The anatomy of a DQG certificate for tetrafluoroethylene (C₂F₄) with C1–F1 at 1.6 Å, (10e, 9o)

The model geometry is planar D2h, with these bond lengths in Å: C1–F1, C1–F2, C2–F3, C2–F4 1.32; C1–C2 1.33. Angle: F1–C1–C2 124°. From there C1–F1 is set to 1.6 Å, the pieces moving rigidly. H is the Coulomb Hamiltonian of 10 electrons in the 9 natural orbitals of a ¹A′ CASSCF/6-31G solution, with 19 inner orbitals (16 a′, 3 a″) kept full. This finite model is defined by its integrals in double precision, and its lower bounds say nothing about the continuum.

Orbitals (Cs labels; main atomic weights):
1 (a″): F4 2pπ
2 (a′): σ(C1–F2); F2 2p 54%, C1 2p 15%
3 (a′): σ(C2–F4); F4 2p 57%, C2 2p 16%
4 (a′): σ(C1–F1); F1 2p 67%, C1 2p 23%
5 (a″): mixed π; C1 2p 51%, C2 2p 43%
6 (a″): π*(C1–C2); C2 2p 47%, C1 2p 44%
7 (a′): σ*(C1–F1); C1 2p 35%, F1 2p 31%, C1 2s 22%
8 (a′): σ*(C2–F4); C2 2p 24%, F4 2p 19%, C2 2s 15%, non-valence 10%
9 (a′): σ*(C1–F2); C1 2p 36%, F2 2p 15%, C2 2p 11%, non-valence 10%

The determinant Φ with occupations |222220000⟩ lies at −473.2123 hartree. E is H's lowest singlet eigenvalue, in millihartree (mEh) from there, and −E will be called the correlation energy. Which spin and symmetry blocks of the D, Q and G conditions carry the lower bound, and which squares hold its slack?

Energy bounds are rounded outwards (lower ones down, upper ones up). The gaps and percentages that follow come from the printed numbers, except the channels' shares in Φ and Ψ, which are rounded to add up to 100%.

⟨H⟩ is linear in the one- and two-electron density matrices (the moments), so its minimum under conditions that every state obeys is a lower bound, here certified in interval arithmetic. The minimizing moments are called the optimum. With annihilators a, occupations n = a†a and their total N, ⟨B†B⟩ ≥ 0 for any linear combination B of monomials aa (D), a†a† (Q) or a†a (G). The moments are spin-invariant, and obey the sum rules ⟨X(N − 10)⟩ = ⟨XS_z⟩ = 0 for X = 1 or a†a. So the 10 electrons form 15 singlet and 30 triplet pairs, and the 8 holes 10 and 18. The singlet operators are P(p,q) = (a_p↑a_q↓ + a_q↑a_p↓)/√2, P(p,p) = a_p↑a_p↓ and C(p,q) = (a†_p↑a_q↑ + a†_p↓a_q↓)/√2, and the triplets are represented by R(p,q) = a_p↑a_q↑ and M(p,q) = a†_p↑a_q↓. Each condition thus splits into a singlet and a triplet channel, which are matrices with a row for each operator.

Full CI (2,688 ¹A′ functions) gives a state Ψ with the leading weights |222220000⟩ 0.892, |222202000⟩ 0.041, |222020200⟩ 0.030, |220220020⟩ 0.0049, |211220011⟩ 0.0047, |222111100⟩ 0.0035 and occupations 1.995, 1.975, 1.972, 1.929, 1.905, 0.099, 0.073, 0.029, 0.023. Ψ proves E ≤ −143.96 and is numerically exact, so a lower bound's gap to that is its own slack. DQG gives E ≥ −155.21 in 1.1 s, a gap of 11.25 mEh, or 7.8% of the correlation energy.

The multipliers found write H − L = Σ w B†B, with L the bound and w ≥ 0 in mEh, up to the sum rules and the spin average. So in Φ the squares add up to −L = 155.21 mEh. These are the largest, with the leading terms of each normalized B (all such details are uncertified).
block | terms of B that annihilate Φ | its other terms | w | ⟨B†B⟩ in Φ | product
G singlet A′ | 0.64 C(4,7) − 0.35 C(2,9) − 0.31 C(7,7) + … | −0.34 C(4,4) + 0.16 C(2,2) + 0.13 C(7,4) + 0.10 C(5,5) + 0.09 C(3,3) + … | 968 | 0.025 | 24.2
G singlet A′ | 0.54 C(2,9) − 0.52 C(3,8) + 0.40 C(5,6) + … | −0.22 C(4,4) + 0.11 C(6,5) + 0.11 C(5,5) + 0.08 C(3,3) − 0.07 C(8,3) + … | 1027 | 0.022 | 22.6
G triplet A′ | 0.94 M(4,7) + 0.15 M(4,9) + … | −0.18 M(7,4) + 0.06 M(6,5) + … | 431 | 0.038 | 16.4
G singlet A′ | 0.42 C(3,8) + 0.36 C(8,9) + 0.29 C(9,8) + … | 0.25 C(3,3) + 0.20 C(1,1) − 0.18 C(4,4) − 0.17 C(2,2) − 0.09 C(5,5) + … | 2073 | 0.0077 | 16.0
That is 51% of the sum.

In Ψ they add up to the gap, and the bound would be exact if every B annihilated Ψ. These are the largest there.
block | terms of B that annihilate Φ | its other terms | w | ⟨B†B⟩ in Ψ | product
G singlet A″ | 0.55 C(2,5) − 0.33 C(7,6) − 0.31 C(6,9) + … | 0.02 C(7,5) − 0.02 C(6,4) − 0.01 C(6,2) + 0.01 C(8,5) + … | 140 | 0.0088 | 1.23
G singlet A″ | 0.44 C(4,5) + 0.44 C(6,9) − 0.37 C(7,6) + … | −0.01 C(8,5) + 0.01 C(6,4) + … | 72.7 | 0.010 | 0.727
G singlet A″ | 0.49 C(2,6) − 0.38 C(5,7) + 0.32 C(4,6) + … | −0.05 C(7,5) + 0.04 C(6,4) + 0.03 C(6,2) − 0.02 C(8,5) + 0.02 C(9,5) + … | 129 | 0.0054 | 0.697
Q triplet A′ | 0.96 R†(4,7) + 0.17 R†(2,9) + … | none above 0.01 | 579 | 0.0011 | 0.637
That is 29% of the sum.

Each channel's share of those two sums, over all its squares before rounding, and the bound without it:
channel | rows | in Φ | in Ψ | E ≥ without it | factor on the gap
D singlet | 45 | 6% | 7% | −160.40 | ×1.46
D triplet | 36 | < 1% | 2% | −155.23 | ×1.00
Q singlet | 45 | 8% | 7% | −160.63 | ×1.48
Q triplet | 36 | < 1% | 13% | −157.29 | ×1.18
G singlet | 81 | 58% | 55% | −776 | ×56.2
G triplet | 81 | 28% | 16% | −167.6 | ×2.10

Without the G singlet, the optimum violates G, for example on orbitals 5 [mixed π], 6 [π*(C1–C2)], 8 [σ*(C2–F4)] and 9 [σ*(C1–F2)]. Take B₁ = a†₅↑a₆↑, B₂ = a†₉↑a₈↑ and B₃ = a†₉↓a₈↓.
rounded mean of | Ψ | optimum
B₁†B₁ = (1−n₅↑)n₆↑ = n₆↑ − n₅↑n₆↑ | 0.046 | 0.266
B₂†B₂ = n₈↑(1−n₉↑) = n₈↑ − n₈↑n₉↑ | 0.014 | 0.165
B₃†B₃ = n₈↓(1−n₉↓) = n₈↓ − n₈↓n₉↓ | 0.014 | 0.165
B₁†B₂ = a†₆↑a₅↑a†₉↑a₈↑ = a†₆↑a†₉↑a₈↑a₅↑ | 0.000 | −0.272
B₁†B₃ = a†₆↑a₅↑a†₉↓a₈↓ = a†₆↑a†₉↓a₈↓a₅↑ | 0.000 | −0.279
B₂†B₃ = a†₈↑a₉↑a†₉↓a₈↓ = −a†₈↑a†₉↓a₉↑a₈↓ | 0.004 | −0.121
For B = B₁ + B₂ + B₃, the last column gives ⟨B†B⟩ = 0.266 + 0.165 + 0.165 − 2×0.272 − 2×0.279 − 2×0.121 = −0.748, against 0.082 in Ψ.

Without the G triplet, the optimum violates G, for example on orbitals 4 [σ(C1–F1)], 5 [mixed π], 6 [π*(C1–C2)] and 7 [σ*(C1–F1)]. Take B₁ = a†₇↑a₄↓, B₂ = a†₆↑a₅↓ and B₃ = a†₄↑a₇↓.
rounded mean of | Ψ | optimum
B₁†B₁ = n₄↓(1−n₇↑) = n₄↓ − n₄↓n₇↑ | 0.962 | 0.957
B₂†B₂ = n₅↓(1−n₆↑) = n₅↓ − n₅↓n₆↑ | 0.948 | 0.943
B₃†B₃ = (1−n₄↑)n₇↓ = n₇↓ − n₄↑n₇↓ | 0.034 | 0.039
B₁†B₂ = a†₄↓a₇↑a†₆↑a₅↓ = −a†₄↓a†₆↑a₇↑a₅↓ | −0.011 | −0.003
B₁†B₃ = a†₄↓a₇↑a†₄↑a₇↓ = −a†₄↑a†₄↓a₇↓a₇↑ | 0.177 | 0.192
B₂†B₃ = a†₅↓a₆↑a†₄↑a₇↓ = −a†₄↑a†₅↓a₇↓a₆↑ | −0.030 | −0.102
For B = 2B₁ − B₂ − 8B₃, the last column gives ⟨B†B⟩ = 4×0.957 + 0.943 + 64×0.039 + 4×0.003 − 32×0.192 − 16×0.102 = −0.497, against 0.872 in Ψ.

Without the Q singlet, the optimum violates Q, for example on orbitals 3 [σ(C2–F4)], 5 [mixed π] and 6 [π*(C1–C2)]. Take B₁ = a†₆↑a†₆↓, B₂ = a†₅↑a†₅↓ and B₃ = a†₃↑a†₃↓.
rounded mean of | Ψ | optimum
B₁†B₁ = (1−n₆↑)(1−n₆↓) = 1 − n₆↑ − n₆↓ + n₆↑n₆↓ | 0.945 | 0.944
B₂†B₂ = (1−n₅↑)(1−n₅↓) = 1 − n₅↑ − n₅↓ + n₅↑n₅↓ | 0.044 | 0.045
B₃†B₃ = (1−n₃↑)(1−n₃↓) = 1 − n₃↑ − n₃↓ + n₃↑n₃↓ | 0.008 | 0.007
B₁†B₂ = a₆↓a₆↑a†₅↑a†₅↓ = a†₅↑a†₅↓a₆↓a₆↑ | −0.204 | −0.211
B₁†B₃ = a₆↓a₆↑a†₃↑a†₃↓ = a†₃↑a†₃↓a₆↓a₆↑ | −0.003 | −0.014
B₂†B₃ = a₅↓a₅↑a†₃↑a†₃↓ = a†₃↑a†₃↓a₅↓a₅↑ | 0.001 | −0.016
For B = B₁ + 4B₂ + 3B₃, the last column gives ⟨B†B⟩ = 0.944 + 16×0.045 + 9×0.007 − 8×0.211 − 6×0.014 − 24×0.016 = −0.429, against 0.095 in Ψ.

Without the D singlet, the optimum violates D, for example on orbitals 4 [σ(C1–F1)], 7 [σ*(C1–F1)] and 8 [σ*(C2–F4)]. Take B₁ = a₄↓a₄↑, B₂ = a₇↓a₇↑ and B₃ = a₈↓a₈↑.
rounded mean of | Ψ | optimum
B₁†B₁ = n₄↑n₄↓ | 0.962 | 0.960
B₂†B₂ = n₇↑n₇↓ | 0.033 | 0.037
B₃†B₃ = n₈↑n₈↓ | 0.008 | 0.009
B₁†B₂ = a†₄↑a†₄↓a₇↓a₇↑ | −0.177 | −0.187
B₁†B₃ = a†₄↑a†₄↓a₈↓a₈↑ | −0.001 | −0.003
B₂†B₃ = a†₇↑a†₇↓a₈↓a₈↑ | 0.001 | −0.016
For B = B₁ + 4B₂ + 3B₃, the last column gives ⟨B†B⟩ = 0.960 + 16×0.037 + 9×0.009 − 8×0.187 − 6×0.003 − 24×0.016 = −0.265, against 0.164 in Ψ.

Without the Q triplet, the optimum violates Q, for example on orbitals 1 [F4 2pπ], 2 [σ(C1–F2)] and 4 [σ(C1–F1)]. Take B₁ = a†₁↑a†₂↑ and B₂ = a†₁↑a†₄↑.
rounded mean of | Ψ | optimum
B₁†B₁ = (1−n₁↑)(1−n₂↑) = 1 − n₁↑ − n₂↑ + n₁↑n₂↑ | 0.0002 | 0.0010
B₂†B₂ = (1−n₁↑)(1−n₄↑) = 1 − n₁↑ − n₄↑ + n₁↑n₄↑ | 0.0001 | −0.0001
B₁†B₂ = −(1 − n₁↑)a†₄↑a₂↑ | 0.0000 | 0.0023
The last column's −0.0001 for B₂ is already impossible, and the cross term makes it worse. For B = B₁ − B₂, ⟨B†B⟩ = 0.0010 − 0.0001 − 2×0.0023 = −0.0037, against 0.0003 in Ψ.

Dropping a single symmetry block of G gives these lower bounds, and factors on the gap.
symmetry | rows | singlet | triplet
A′ | 45 | −772 (×55.8) | −167.5 (×2.09)
A″ | 36 | −159.38 (×1.37) | −155.31 (×1.01)